Casimir bounds for Cr₆ as a singly bridged pair of triangles

All 6 sites are Cr³⁺ (s = 3/2). H = Σ J Sᵢ·Sⱼ over 7 bonds (model values, cm⁻¹):
J = 20 on 1–2, 1–3, 2–3, 4–5, 4–6, 5–6
J = 6 on 3–4
Bound E₀, the lowest of its 4096 energies, by splitting H into solvable pieces.

Bounds are rounded outwards (lower ones down, upper ones up). Gaps, the slack and its shares come from the printed numbers.

If H is a sum of pieces, E₀ is at least the sum of their lowest eigenvalues. S(A) sums the spins on the sites A, so S(A)² = Σ s(s+1) + 2Σ Sᵢ·Sⱼ. Two such spins of sizes a and b, coupled to c (written a ⊗ b → c), have S(A)·S(B) = [c(c+1) − a(a+1) − b(b+1)]/2. Images are under the 8 symmetries generated by (5 6), (1 2) and (1 5)(2 6)(3 4).

Minimizing each bond, E₀ ≥ −6×20×(3/2)×(3/2 + 1) − 6×(3/2)×(3/2 + 1) = −472.5. That would need S₃·S(1,2,4) = −3×3.75 = −11.25, below its minimum −8.25.

A star is a site with some of its neighbours. A linear program shares the couplings among stars:
  3 S₃·S(1,2,4) ≥ −3×(3/2)×(9/2 + 1) = −24.75; likewise S₄·S(3,5,6)
  10 S₁·S(2,3) ≥ −10×(3/2)×(3 + 1) = −60; likewise S₂·S(1,3), S₅·S(4,6) and S₆·S(4,5)
  7 S₃·S(1,2) ≥ −7×(3/2)×(3 + 1) = −42; likewise S₄·S(5,6)
Pairs in several pieces get their full J: 2×10 = 20 on 1–2; 10 + 7 + 3 = 20 on 1–3; 2×3 = 6 on 3–4 (and pairs equivalent by symmetry). So E₀ ≥ −2×24.75 − 4×60 − 2×42 = −373.5. No weights do better: ⟨Sᵢ·Sⱼ⟩ = −3 on 1–2, 1–3, 2–3, 4–5, 4–6, 5–6; −2.25 on 3–4 obeys all such inequalities at this energy. But it makes S(1,2,3)² = 11.25 + 2×(−3×3) = −6.75, below its minimum 0.75.

Adding triangles:
  10 S(1,2,3)² ≥ 10×(1/2)×(3/2) = 7.5; likewise S(4,5,6)²
  6 S₃·S₄ ≥ −6×(3/2)×(3/2 + 1) = −22.5
Subtract the squares' s(s+1) terms, 60×3.75 = 225. So E₀ ≥ 2×7.5 − 22.5 − 225 = −232.5.

S(A)², S(B)² and S(A)·S(B) commute, so mixed pieces are solvable too, bonded or not:
  3 S₃·S(1,2,4) + 0.7 S(1,2,4)² is least at 3/2 ⊗ 5/2 → 1: 3×(−5.25) + 0.7×8.75 = −9.625 [2 images]
  8.5 S(1,2,3)² ≥ 8.5×(1/2)×(3/2) = 6.375; likewise S(4,5,6)²
  −1.4 S₃·S(5,6) + 0.8 S(5,6)² is least at 3/2 ⊗ 1 → 5/2: −1.4×1.5 + 0.8×2 = −0.5 [2 images]
Pairs in several pieces get their full J: 17 + 1.6 + 1.4 = 20 on 1–2; 17 + 3 = 20 on 1–3; 1.4 − 1.4 = 0 on 1–4; 2×3 = 6 on 3–4 (and pairs equivalent by symmetry). Subtract the squares' s(s+1) terms, 58.4×3.75 = 219. So E₀ ≥ −2×9.625 + 2×6.375 − 2×0.5 − 219 = −226.5.

Any state's mean energy bounds E₀ from above. A collinear state with 2, 4 down frustrates 1–3, 5–6 and gives −4×45 − 13.5 + 2×45 = −103.5. In a coupled state Sᵢ acts as gᵢS(A) (projection theorem), with g = 1 at first. Joining A to B adds the energy K times the product S(A)·S(B), where K = Σ J gᵢgⱼ over the bonds between them:
  S₁ with S₂, 3/2 ⊗ 3/2 → 1: product (2 − 3.75 − 3.75)/2 = −2.75, K = 20, energy −55; g scales by 1/2 and 1/2.
  S(1,2) with S₃, 1 ⊗ 3/2 → 1/2: product (0.75 − 2 − 3.75)/2 = −2.5, K = 2×20×(1/2) = 20, energy −50; g scales by (2 − 2.5)/0.75 = −2/3 and 5/3.
  S₅ with S₆, 3/2 ⊗ 3/2 → 1: product (2 − 3.75 − 3.75)/2 = −2.75, K = 20, energy −55; g scales by 1/2 and 1/2.
  S₄ with S(5,6), 3/2 ⊗ 1 → 1/2: product (0.75 − 3.75 − 2)/2 = −2.5, K = 2×20×(1/2) = 20, energy −50; g scales by (3.75 − 2.5)/0.75 = 5/3 and −2/3.
  S(1,2,3) with S(4,5,6), 1/2 ⊗ 1/2 → 0: product (0 − 0.75 − 0.75)/2 = −0.75, K = 6×(5/3)×(5/3) = 50/3, energy −12.5.
So E₀ ≤ −2×55 − 2×50 − 12.5 = −222.5, with S = 0.

method | certified E₀ | relative gap to −223.31
7 bonds | ≥ −472.50 | 112%
+ 12 stars | ≥ −373.50 | 67%
+ 2 triangles | ≥ −232.50 | 4.1%
6 pieces as above | ≥ −226.50 | 1.4%
SDP, ⟨O†O⟩ ≥ 0 for O linear in the spins (5 moments, <0.1 s) | ≥ −247.51 | 11%
SDP, O quadratic (33 moments, <0.1 s) | ≥ −230.47 | 3.2%
collinear | ≤ −103.50 | 54%
coupled | ≤ −222.50 | 0.36%
diagonalization (blocks ≤ 120, <0.1 s) | −223.32 to −223.31 | 0

Uncertified ⟨Sᵢ·Sⱼ⟩, averaged over images, in the ground state (coupled state in brackets): −2.75 (−2.75) on 1–2, −1.24 (−1.25) on 1–3, −2.35 (−2.08) on 3–4. The last split's slack, −223.31 + 226.5 = 3.19, divides among its pieces by how far their means in that state (from unrounded correlations) exceed their minima:
piece | mean | minimum | share with images
3 S₃·S(1,2,4) + 0.7 S(1,2,4)² | −8.957 | −9.625 | 42%
−1.4 S₃·S(5,6) + 0.8 S(5,6)² | 0.085 | −0.5 | 37%
8.5 S(1,2,3)² | 6.71 | 6.375 | 21%

Diagonalization finds S = 0 for the ground state. It puts other total spins, led by 1, above −216.70, so at least 6.61 cm⁻¹ higher.